Moment hierarchy for a compass-type model on the body-centred tetragonal lattice, K = (−1, −1)

Spins 1/2 with Pauli matrices σ = (X, Y, Z) sit on the infinite body-centred tetragonal lattice (square layers, each over the squares' centres of the last). Its 3D cell has two sites (A1, A2), and A1(1,0,0) is A1 shifted by (1,0,0) cells. Each cell's twelve bonds form two symmetry classes:
class 1, K₁ = −1: x-bonds A1–A1(1,0,0), A1–A1(0,0,1), A2–A2(1,0,0), A2–A2(0,0,1) (in a layer, making sheets)
class 2, K₂ = −1: y-bonds A1–A2, A1–A2(1,−1,0), A1–A2(1,0,−1), A1–A2(0,−1,−1); z-bonds A1–A2(1,0,0), A1–A2(0,−1,0), A1–A2(0,0,−1), A1–A2(1,−1,−1) (between layers, making a connected net)
H = Σ K σᵞᵢσᵞⱼ counts each bond once. Here γ is the bond's own axis. Bound the ground-state energy per site, e.

Bounds and proved ranges are rounded outwards (lower ends down, upper ends up), and a tiny safety margin can shift even round values. Gaps and percentages come from the printed numbers.

Let k₁, k₂ be the means of ⟨σᵞσᵞ⟩ over each class. Then e = −2k₁ − 4k₂. A symmetry that permutes the bonds' axes permutes X, Y and Z with them, by a rotation that includes time reversal if the permutation is odd. Squares give a first bound. Products are symmetrized, so that anticommuting strings cancel, and a string outside H is bounded by ±1.
Call A1 site 0 and A1(1,0,0), A1(−1,0,0), A1(0,0,1), A1(0,0,−1), A2, A2(1,−1,0), A2(1,0,−1), A2(0,−1,−1), A2(1,0,0), A2(0,−1,0), A2(0,0,−1), A2(1,−1,−1) sites 1 to 12, with T₁ = X₀X₁+X₀X₂+X₀X₃+X₀X₄ and T₂ = Y₀Y₅+Y₀Y₆+Y₀Y₇+Y₀Y₈+Z₀Z₉+Z₀Z₁₀+Z₀Z₁₁+Z₀Z₁₂. For V = −6.9 + T₁ + T₂,
  0 ≤ V² = 47.61 − 13.8 T₁ − 13.8 T₂ + T₁² + 2T₁T₂ + T₂².
On average T₁ = 4k₁, T₂ = 8k₂, T₁² ≤ 16, T₁T₂ = 0 and T₂² ≤ 32, so −55.2 k₁ − 110.4 k₂ ≥ −95.61.
Multiplying by 0.03623 gives e ≥ −3.46396 + R, with the remainder R = −0.00011 k₁ − 0.00021 k₂ (rounded away from zero). Since k₁ ≤ 1 and k₂ ≤ 1, R ≥ −0.00032. So e ≥ −3.4643.

Any state bounds e from above. These repeat a unit along the given cell vectors, perhaps with commuting or disjoint gates on top, so that interval arithmetic can evaluate them on the infinite lattice.
optimized unit | repeated by | e ≤
two unentangled spins | (1,0,0) (0,1,0) (0,0,1) | −2 + 10⁻⁶
two spins with 12 commuting gates exp(−iθSᶻSᶻ), one a bond, in local axes | (1,0,0) (0,1,0) (0,0,1) | −2.2394
one 16-site cluster | (2,1,0) (1,−1,1) (0,1,2) | −2.1275
one 16-site cluster joined by four 4-site gates | (2,1,0) (1,−1,1) (0,1,2) | −2.1900

The matrix ⟨P†Q⟩ over any list of operators is positive semidefinite in every state. A ground state averaged over symmetries keeps its energy, so entries can be equated under translations and 32 point operations, and many vanish or coincide by spin symmetries and time reversal. Optimizing over the remaining entries, or moments, is a semidefinite program, whose dual certificate is verified in interval arithmetic. The list is centred on A1, with 1 included, and reach is the sum of an operator's sites' distances from the centre, in bonds. For example, with A1, A1(1,0,0), A2, A2(1,0,0) as sites 0 to 3, the matrix's real part includes
P \ Q | X₀ | X₁ | iY₀Z₃ | iZ₀Y₂
X₀ | 1 | k₁ | −k₂ | k₂
X₁ | k₁ | 1 | 0 | 0
iY₀Z₃ | −k₂ | 0 | 1 | 0
iZ₀Y₂ | k₂ | 0 | 0 | 1

rung | operators added (how many) | moments | e ≥ | relative gap to −2.2394 | uncertified k₁, k₂ | seconds
1 | X, Y, Z to reach 1 (39); H's own bond strings to reach 1 (12) | 11 | −3.4642 | 55% | 0.58, 0.58 | <0.1
2 | X, Y, Z to reach 3 (441); H's own bond strings to reach 4 (216) | 406 | −3.4642 | 55% | 0.58, 0.58 | 0.9
3 | other Pauli strings on bonds to reach 2 (288) | 626 | −2.5131 | 12% | 0.42, 0.42 | 2
4 | other Pauli strings on bonds to reach 3 (960); products of spins two steps apart to reach 2 (756) | 4936 | −2.3589 | 5.3% | 0.43, 0.38 | 49

Starting from rung 3's −2.5131, each group of operators is either dropped or extended by one shell, and the extensions' gains were used to choose rung 4:
operators | e ≥ if dropped | next reach (how many) | moments | e ≥ if extended
X, Y, Z | −2.9288 | not run | – | –
H's own bond strings | −2.5131 | 5 (444) | 982 | −2.5131
other Pauli strings on bonds | −3.4642 | 3 (960) | 1647 | −2.4919
products of spins two steps apart | absent | 2 (756) | 2777 | −2.3743
Dropping other Pauli strings on bonds costs most, 0.9511 or 347% of that rung's gap. Of the extensions that were run, that of products of spins two steps apart gains most, 0.1388 or 51% of that rung's gap.

Rung 4 raises the −3.4643 worked out above to −2.3589, with a separate certificate that isn't printed. So −2.3589 ≤ e ≤ −2.2394, which is 0.2394 to 0.3589 below the unentangled state's −2. Minimizing and maximizing a mean under rung 3 and e ≤ −2.2394 bounds it too.
symmetry-averaged mean | rung 4, uncertified | best trial state | proved range
k₁ | 0.426 | 0.891 | 0.002 to 0.958
k₂ | 0.377 | 0.115 | 0.080 to 0.559

At other values of K₂, rung 3 and a state with commuting gates, its repeating unit and angles chosen afresh for each row, give these bounds, beside the rung's uncertified means:
K₂ | e ≥ | e ≤ | relative gap | k₁ | k₂
−1.75 | −4.0312 | −3.7818 | 6.6% | 0.13 | 0.54
−1.5 | −3.4979 | −3.2624 | 7.2% | 0.17 | 0.53
−1.25 | −2.9816 | −2.7472 | 8.5% | 0.24 | 0.50
−0.75 | −2.2054 | −2.1372 | 3.2% | 0.81 | 0.19
−0.5 | −2.0777 | −2.0618 | 0.77% | 0.95 | 0.08
0 | −2.0001 | −1.9999 | 0.010% | 1.00 | 0.00